Raising a 2-RDM bound without knowing the answer: 10 electrons in 8 orbitals of triplet thioacrolein with its C1–C2 bond stretched to 2.10 Å

Triplet thioacrolein (C₃H₄S, SMILES C=CC=S, with its heavy atoms numbered from the left), with its C1–C2 bond stretched from 1.36 to 2.10 Å. It lies in the xy plane. Bond lengths in Å: C2–C3 1.39. We keep 10 electrons in 8 localized ROHF/6-31G* orbitals of the triplet, and freeze the other 28. Filled in the mean field: 1 = s(S), 2 = σ(C1–C2), 3 = pz(S), 4 = πz(C2–C3). Half filled: 5 = p(S), 6 = pz(C1). Empty: 7 = πz*(C2–C3), 8 = σ*(C1–C2).

H = Σ h_pq E_pq + ½ Σ (pq|rs)(E_pq E_rs − δ_qr E_ps), where E_pq = a_p†a_q + b_p†b_q, and a and b annihilate up and down electrons. Our bounds are for this finite model, defined by these rounded integrals, with h_pq = h_qp, (pq|rs) = (qp|rs) = (rs|pq) and all others zero. Repulsion integrals under 8 were replaced by their mean field. All energies are in millihartree.
h11 = −3335, h22 = −2739, h33 = −2945, h44 = −2746, h55 = −2947, h66 = −2103, h77 = −2528, h88 = −2414, h12 = −4, h18 = 7, h25 = 33, h28 = 188, h34 = −52, h36 = −25, h37 = −25, h46 = 36, h47 = 14, h58 = 17, h67 = −67
(11|11) = 559, (11|22) = 133, (11|33) = 456, (11|44) = 200, (11|55) = 465, (11|66) = 105, (11|77) = 217, (11|88) = 136, (22|22) = 525, (22|33) = 150, (22|44) = 320, (22|55) = 150, (22|66) = 392, (22|77) = 328, (22|88) = 516, (33|33) = 457, (33|44) = 231, (33|55) = 411, (33|66) = 116, (33|77) = 247, (33|88) = 154, (44|44) = 449, (44|55) = 226, (44|66) = 202, (44|77) = 451, (44|88) = 332, (55|55) = 467, (55|66) = 116, (55|77) = 240, (55|88) = 154, (66|66) = 554, (66|77) = 202, (66|88) = 417, (77|77) = 478, (77|88) = 344, (88|88) = 548
(13|13) = 88, (15|15) = 93, (24|24) = 14, (26|26) = 24, (27|27) = 15, (28|28) = 158, (34|34) = 8, (35|35) = 25, (37|37) = 21, (47|47) = 134, (48|48) = 11, (68|68) = 23, (78|78) = 16
(11|18) = 9, (11|25) = −14, (11|28) = −21, (11|36) = 17, (11|37) = 57, (11|46) = −12, (11|47) = −36, (11|58) = −16, (11|67) = 14, (22|18) = −8, (22|25) = 18, (22|28) = −9, (22|34) = −18, (22|36) = −10, (22|37) = −35, (22|46) = 15, (22|47) = 82, (22|58) = 12, (22|67) = −13, (33|25) = −13, (33|28) = −26, (33|34) = 12, (33|36) = 14, (33|37) = 45, (33|46) = −14, (33|47) = −41, (33|58) = −12, (33|67) = 15, (44|28) = −90, (44|37) = −45, (44|46) = −23, (44|67) = 16, (55|25) = −15, (55|28) = −26, (55|34) = 11, (55|36) = 12, (55|37) = 37, (55|46) = −13, (55|47) = −38, (55|58) = −15, (55|67) = 14, (66|25) = 18, (66|28) = 122, (66|34) = −8, (66|36) = −14, (66|37) = −16, (66|46) = 30, (66|47) = 28, (66|58) = 16, (66|67) = −36, (77|28) = −98, (77|37) = −46, (77|46) = −24, (77|67) = 18, (88|18) = −9, (88|25) = 17, (88|34) = −18, (88|36) = −10, (88|37) = −36, (88|46) = 13, (88|47) = 89, (88|58) = 12, (88|67) = −18
(13|17) = 23, (24|26) = 8, (24|27) = 13, (24|48) = −10, (24|78) = −13, (26|68) = 22, (27|48) = −11, (27|78) = −15, (28|37) = 14, (28|46) = 15, (28|47) = −42, (28|58) = 9, (28|67) = −15, (34|47) = −27, (46|47) = 11, (47|67) = −15, (48|78) = 12

We want a good lower bound on the energy E of the lowest triplet, and will compare with a trial state only at the end. The variational 2-RDM (two-electron reduced density matrix) lower bound, or bootstrap, is a semidefinite program. Its unknowns are the one- and two-body moments (expectation values), and it minimizes ⟨H⟩ under conditions that the true state meets. The moments that it finds, the minimizer, need not be those of any state. They can be taken real, and averaged over spin rotations and the changes of orbitals' signs that leave H unchanged. For an open shell, averaging over rotations makes the program smaller but the bound weaker. We start with the sum rules ⟨N⟩ = 10, ⟨E_pq N⟩ = 10⟨E_pq⟩ and ⟨S²⟩ = 2, and with ⟨O†O⟩ ≥ 0 for every O that removes two electrons (the P condition), adds two (Q) or moves one (G). At each step we try further conditions, going on to larger ones, up to a limit, if none gains much. We shortlist them by their results, and from that list keep the cheapest that gains at least three quarters as much as the best.

For orbital 1, say, α1 = a1†a1, β1 = b1†b1, α1′ = 1 − α1, n1 = E11, m1 = 2 − n1, S1 is its spin, and z1 and s1 project on zero and single occupation. Numbers are computed in floating point unless they are called proved. Proved bounds are rounded outwards. Unproved energies and gains can be off by 1 in their last digit, as we round them so that they add up. Working uses the printed numbers, an expectation value given without working uses the unrounded moments, and a 0 may be a small number rounded.

Step 1. P, Q and G give −16831.750. We show a few of the moments, rounded, in units of 10⁻⁴.
moment | meaning | minimizer
m3 | holes in pz(S) | 7632
m4 | holes in πz(C2–C3) | 2719
n7 | electrons in πz*(C2–C3) | 1296
m4n7 | holes in πz(C2–C3) times electrons in πz*(C2–C3) | 2309
m2n8 | holes in σ(C1–C2) times electrons in σ*(C1–C2) | 2068
m3m4 | holes in pz(S) times holes in πz(C2–C3) | 921
S3·S6 | spin correlation of pz(S) and pz(C1) | 1633
S3·S7 | spin correlation of pz(S) and πz*(C2–C3) | −309
S4·S6 | spin correlation of πz(C2–C3) and pz(C1) | 271
E82² | a pair from σ(C1–C2) to σ*(C1–C2) | −3992
E74² | a pair from πz(C2–C3) to πz*(C2–C3) | −3604
E43 | an electron from pz(S) to πz(C2–C3) | 3257

Erdahl's T1 condition is ⟨O†O + OO†⟩ ≥ 0 for any sum O of products of three annihilators. The three-body terms cancel. T2 is like T1, but for products of a creator followed by two annihilators. The negative eigenvalues of the whole T1 matrix, over spin orbitals, add up to −5274 in those units, with most weight on products of the orbitals 347 (10%), 238 (10%), 268 (9%) and 457 (6%). Those of T2 add up to −21520, led by 7†47 (4%), 7†37 (4%), 2†28 (4%) and 8†28 (3%).

To find the numbered tests, we scan thousands of simple inequalities at the minimizer, and pick a few that it breaks, favouring short ones with a large estimated gain.

(1) The spin of pz(S) can couple to σ(C1–C2) only while that holds one electron, and S2·S3 is −¾ in a singlet and ¼ in a triplet. So S2·S3 ≤ ¼ s2.
⟨¼ s2 − S2·S3⟩ = ¼(83) − 144 ≈ −123, which is impossible.

(2) An odd number of electrons in pz(S) leaves a net spin. With Y = m3 − 1 and T = 2 S2 − S3 − 2 S7, Y + 2Tz is odd, so its square is at least 1, and averaging over rotations gives 3Y² + 4T² ≥ 3.
⟨Y²⟩ = ⟨1 − m3 + 2 z3⟩ = 10000 − 7632 + 2(6) = 2380
⟨T²⟩ = ⟨3 s2 + ¾ s3 + 3 s7 − 4 S2·S3 − 8 S2·S7 + 4 S3·S7⟩ = 3(83) + ¾(7620) + 3(258) − 4(144) − 8(44) + 4(−309) = 4574
⟨3Y² + 4T² − 3⟩ = 3(2380) + 4(4574) − 30000 = −4564, which is impossible.

Braces limit O to some orbitals. Three sets in braces give the orbitals for each of O's three factors. Doublet or quartet limits O to that spin. We can ask that a few orbitals have a positive reduced density matrix, with only the electron numbers and spins that the other orbitals can complete. Its higher moments are new unknowns, shared with any other condition on those orbitals. A triangle inequality says that the probabilities of an occupation pattern on three spin orbitals and of its opposite have a nonnegative sum.
A condition's cost is its number of Lagrange multipliers: one for an equation or inequality, and r(r + 1)/2 for each spin block with r rows, which makes 6304 for P, Q and G. Its least eigenvalue is that of its matrix at the current minimizer, in the moments' units, with a row for each distinct product of operators. Its gain is the rise in the bound when we add it and solve again. A density matrix has a row for each allowed state. Higher moments are chosen to make the least eigenvalue as large as possible, even where kept conditions share them.
To search for good orbitals for a type of condition, we estimate the gains of many choices, solve with up to three of the most promising, and list the best. Other candidates may just take the orbitals of a numbered test. In all we solve with 11 conditions, and list 8.
condition | cost | least eigenvalue | gain
(1) alone | 1 | – | 0.196
T1 on {2,8}{2,8}{4,6,7} | 84 | −243 | 3.486
density matrix of {2,3,7} | 104 | −15 | 0.717
quartet T2 on {2,5,6,8} | 300 | −86 | 0.671
density matrices of {2,3,5}, {2,3,7} and {2,6,8} | 312 | −24 | 3.791
T1 on {2,4,6,7,8} | 875 | −246 | 4.993
doublet T2 on {2,4,5,8}†{6,8}{2,5,6} | 990 | −287 | 3.042
all triangle inequalities | 1120 | −95 | 0.832
We keep the density matrices of {2,3,5}, {2,3,7} and {2,6,8}, and the bound rises to −16827.959.

Step 2. The unit is now 10⁻³. From here on we mostly pick moments that have changed a lot, or that a test below depends on.
moment | meaning | last minimizer | minimizer
m2m3 | holes in σ(C1–C2) times holes in pz(S) | 60 | 76
S2·S6 | spin correlation of σ(C1–C2) and pz(C1) | 8 | −6
S3·S8 | spin correlation of pz(S) and σ*(C1–C2) | 11 | 16
S6·S8 | spin correlation of pz(C1) and σ*(C1–C2) | 8 | −6
E43 | an electron from pz(S) to πz(C2–C3) | 326 | 332

The negative eigenvalues of T1 add up to −461, led by 347 (9%), 238 (8%), 268 (7%) and 457 (7%). Those of T2 add up to −1931, led by 7†47 (3%), 8†28 (3%), 4†28 (3%) and 7†37 (3%).

(3) This tests the spins and occupations of σ(C1–C2), pz(S) and σ*(C1–C2) with the T2 operators u = a3†a2a8, v = b3†a2b8 and w = b3†b2a8, writing (u,v) for ⟨u†v + vu†⟩.
(u,u) = ⟨α2α3′α8 + α2′α3α8′⟩ = ⟨½ m2 − ¼ m2m3 − ¼ m2n8 + ¼ m3n8 − ⅓ S2·S3 + ⅓ S2·S8 − ⅓ S3·S8⟩ = ½(102) − ¼(76) − ¼(183) + ¼(75) − ⅓(5) + ⅓(−2) − ⅓(16) ≈ −2.7, which is already impossible
(v,v) = ⟨α2β3′β8 + α2′β3β8′⟩ = ⟨½ m2 − ¼ m2m3 − ¼ m2n8 + ¼ m3n8 + ⅓ S2·S3 − ⅓ S2·S8 − ⅓ S3·S8⟩ = ½(102) − ¼(76) − ¼(183) + ¼(75) + ⅓(5) − ⅓(−2) − ⅓(16) = 2
(w,w) = ⟨β2β3′α8 + β2′β3α8′⟩ = ⟨½ m2 − ¼ m2m3 − ¼ m2n8 + ¼ m3n8 − ⅓ S2·S3 − ⅓ S2·S8 + ⅓ S3·S8⟩ = ½(102) − ¼(76) − ¼(183) + ¼(75) − ⅓(5) − ⅓(−2) + ⅓(16) ≈ 9.3
(u,v) = ⟨a3†b8†b3a8⟩ = ⟨−⅔ S3·S8⟩ = −⅔(16) ≈ −10.7
(u,w) = ⟨a2†b3†b2a3⟩ = ⟨−⅔ S2·S3⟩ = −⅔(5) ≈ −3.3
(v,w) = ⟨−a2†b8†b2a8⟩ = ⟨⅔ S2·S8⟩ = ⅔(−2) ≈ −1.3
For O = 3u + 2v + w, (O,O) = 9(−2.7) + 4(2) + 9.3 + 12(−10.7) + 6(−3.3) + 4(−1.3) ≈ −160, which is impossible.

(4) W = S5·S8 − 3 S3·S8 vanishes unless σ*(C1–C2) has an unpaired electron. If only orbital 5 has one too, W ≥ −¾, and if only 3 has, W ≥ −¾. If both have, W is −½ in the quartet and ½ ± ½√13 in the doublets. So, rounding down, W ≥ −(11/8) s8.
⟨(11/8) s8 + S5·S8 − 3 S3·S8⟩ = (11/8)(23) + (−14) − 3(16) ≈ −30, which is impossible.

We solve with 19 conditions, and list 12. From a long list like this one we also drop some at random, but never the best of all.
condition | cost | least eigenvalue | gain
(4) alone | 1 | – | 0.076
T2 on {3}†{2}{8} | 4 | −12 | 0.175
quartet T2 on {3,4,7,8} | 300 | −11 | 0.611
(4) for every choice of orbitals | 336 | – | 0.121
(3) for every choice of orbitals | 336 | – | 0.233
doublet T1 on {2,6,7,8}{2,6,7,8}{4,6,7,8} | 666 | −16 | 1.729
T1 on {2,4,6,7,8} | 875 | −18 | 2.014
density matrix of {3,4,6,7} | 879 | −0.49 | 2.336
doublet T2 on {2,5,6,8}†{4,7}{3,4,6} | 990 | −14 | 1.413
density matrices of {2,4,7,8} and {3,4,6,7} | 1758 | −0.49 | 4.123
T1 on {2,4,5,6,7,8} | 2695 | −19 | 2.584
T2 on {2,4,6,7,8}†{7,8}{2,3,4,7,8} | 3870 | −17 | 1.794
We keep the density matrices of {2,4,7,8} and {3,4,6,7}, and the bound rises to −16823.836.

Step 3. The unit is now 10⁻⁴.
moment | meaning | last minimizer | minimizer
S3·S8 | spin correlation of pz(S) and σ*(C1–C2) | 161 | 180
S4·S8 | spin correlation of πz(C2–C3) and σ*(C1–C2) | 112 | 10
S7·S8 | spin correlation of πz*(C2–C3) and σ*(C1–C2) | 2 | −66
E42E87 | electrons from σ(C1–C2) to πz(C2–C3) and from πz*(C2–C3) to σ*(C1–C2) | 689 | 758
E83E78 | electrons from pz(S) to σ*(C1–C2) and from σ*(C1–C2) to πz*(C2–C3) | −75 | −133

The negative eigenvalues of T1 add up to −2469, led by 238 (15%), 268 (15%), 248 (10%) and 278 (7%). Those of T2 add up to −10935, led by 8†28 (5%), 8†38 (4%), 6†28 (4%) and 8†68 (4%).

(5) W = S7·S8 − 2 S3·S8 vanishes unless σ*(C1–C2) has an unpaired electron. If only orbital 7 has one too, W ≥ −¾, and if only 3 has, W ≥ −½. If both have, W is −¼ in the quartet and ¼ ± ½√7 in the doublets. So, rounding down, W ≥ −(9/8) s8.
⟨(9/8) s8 + S7·S8 − 2 S3·S8⟩ = (9/8)(208) + (−66) − 2(180) = −192, which is impossible.

(6) This tests the spins and occupations of σ(C1–C2), pz(S) and σ*(C1–C2) with the T2 operators u = a3†a2a8, v = b3†a2b8, w = a7†a2a8 and x = b7†a2b8.
(u,u) = ⟨α2α3′α8 + α2′α3α8′⟩ = ⟨½ m2 − ¼ m2m3 − ¼ m2n8 + ¼ m3n8 − ⅓ S2·S3 + ⅓ S2·S8 − ⅓ S3·S8⟩ = −13, which is already impossible
(v,v) = ⟨α2β3′β8 + α2′β3β8′⟩ = ⟨½ m2 − ¼ m2m3 − ¼ m2n8 + ¼ m3n8 + ⅓ S2·S3 − ⅓ S2·S8 − ⅓ S3·S8⟩ = 10
(w,w) = ⟨α2α7′α8 + α2′α7α8′⟩ = ⟨½ n8 + ¼ m2n7 − ¼ m2n8 − ¼ n7n8 − ⅓ S2·S7 + ⅓ S2·S8 − ⅓ S7·S8⟩ = 92
(x,x) = ⟨α2β7′β8 + α2′β7β8′⟩ = ⟨½ n8 + ¼ m2n7 − ¼ m2n8 − ¼ n7n8 + ⅓ S2·S7 − ⅓ S2·S8 − ⅓ S7·S8⟩ = 94
(u,v) = ⟨a3†b8†b3a8⟩ = ⟨−⅔ S3·S8⟩ = −120
(u,w) = ⟨a7†a3α2′ − a7†a3α8⟩ = ⟨⅙ E73m2 − ⅙ E73n8 + ⅙ E72E23 + ⅙ E83E78⟩ = −37
(u,x) = ⟨a8†b7†b8a3⟩ = ⟨⅙ E73n8 + ⅓ E83E78⟩ = −42
(v,w) = ⟨a7†b8†b3a8⟩ = ⟨⅙ E73n8 + ⅓ E83E78⟩ = −42
(v,x) = ⟨b7†b3α2′ − b7†b3β8⟩ = ⟨⅓ E73m2 − ⅙ E73n8 − ⅙ E72E23 + ⅙ E83E78⟩ = −36
(w,x) = ⟨a7†b8†b7a8⟩ = ⟨−⅔ S7·S8⟩ = 44
For O = 3u + 3v + w + x, (O,O) = 9(−13) + 9(10) + 92 + 94 + 18(−120) + 6(−37) + 6(−42) + 6(−42) + 6(−36) + 2(44) = −2855, which is impossible.

T2′ extends T2 by letting each of its two squares add its own single annihilators, on any of the same orbitals, to O.
We solve with 13 conditions, and list 11.
condition | cost | least eigenvalue | gain
(6) with any coefficients | 10 | −144 | 0.178
density matrix of {3,7,8} | 104 | −18 | 0.191
density matrices of {2,3,8}, {3,4,8}, {3,5,8} and {3,7,8} | 416 | −18 | 0.525
density matrix of {2,4,6,8} | 879 | −4.3 | 1.824
all triangle inequalities | 1120 | −16 | 0.022
T1 on {2,3,4,6,7,8} | 2695 | −169 | 1.478
T1 on {2,4,5,6,7,8} | 2695 | −173 | 1.224
quartet T2 on {2,4,6,7,8}†{2,4,5,6,7,8}{3,4,5,6,7,8} | 5565 | −109 | 0.723
T1 on {2,3,4,5,6,7,8} | 6958 | −201 | 2.145
all of T1 | 15792 | −201 | 2.161
T2′ on {2,3,4,6,7,8}†{2,4,6,8}{2,5,6,7,8} | 23670 | −300 | 3.574
We keep T2′ on {2,3,4,6,7,8}†{2,4,6,8}{2,5,6,7,8}, and the bound rises to −16820.262.

Step 4.
moment | meaning | last minimizer | minimizer
m5 | holes in p(S) | 745 | 426
S3·S8 | spin correlation of pz(S) and σ*(C1–C2) | 180 | 53
S5·S8 | spin correlation of p(S) and σ*(C1–C2) | −113 | 31
E43 | an electron from pz(S) to πz(C2–C3) | 3227 | 3312
E63 | an electron from pz(S) to pz(C1) | −160 | −227

The negative eigenvalues of T1 add up to −239, led by 238 (17%), 258 (12%), 268 (8%) and 347 (6%). Those of T2 add up to −1067, led by 3†47 (5%), 7†47 (5%), 8†28 (5%) and 4†47 (4%).

We solve with 7 conditions, and list 6.
condition | cost | least eigenvalue | gain
density matrices of {1,2,8}, {1,5,8}, {1,6,8} and {1,7,8} | 416 | −0.25 | 0.026
density matrices of all pairs | 420 | −0.94 | 0.007
density matrix of {3,4,5,7} | 879 | −0.44 | 0.565
all triangle inequalities | 1120 | −1.5 | 0.006
all of T1 | 15792 | −34 | 0.275
quartet T2 | 25200 | −12 | 0.035
We keep the density matrix of {3,4,5,7}, and the bound rises to −16819.697.

We stop here, as the conditions' gains have become small next to their total so far.

How much is still missing? The bound has risen by 12.053, while the sum of T2's negative eigenvalues, in units of 10⁻⁴, has gone from −21520 to −790. But that sum can't see what T2 itself misses, so a small one doesn't mean a small gap. To know, we need an upper bound.
A configuration lists the number of electrons in each orbital. The upper bound comes from a trial state, here the lowest triplet eigenvector, at −16816.842. Its main configurations, with their weights rounded down, are 22122100 76.0%, 22212100 11.6%, 22102120 3.1%, 22112110 2.7%, 20122102 2.6%, 22202110 1.1%. So the gap was 14.908 and is now 2.855, with 81% of it closed.

These four additions cost 26619. Leaving out each addition in turn would lose 0.026, 1.149, 3.600 and 0.565. For comparison, P, Q and G would leave 6.036 with all of T1 at a cost of 15792, or 0.952 with all of T2′ at a cost of 164856.

For the member of the multiplet with Sz = S, which S₊ annihilates, instead of the average over rotations, P, Q and G alone would cost 18200 and leave an energy gap of 5.156.

For the conditions that we kept, the Lagrange multipliers write H as a constant plus terms with nonnegative expectation values (a sum-of-squares certificate, too long to print). Rounding them and the trial state, checking in exact arithmetic and rounding the result outwards proves −16819.698 ≤ E ≤ −16816.841.
Evaluating the certificate in the trial state shows where the remaining gap is, rounded so as to add up: 0.044 in P, 0.073 in Q, 0.556 in G, 0.059 in the density matrices of {2,3,5}, {2,3,7} and {2,6,8}, 0.812 in the density matrices of {2,4,7,8} and {3,4,6,7}, 1.133 in T2′ on {2,3,4,6,7,8}†{2,4,6,8}{2,5,6,7,8} and 0.178 in the density matrix of {3,4,5,7}.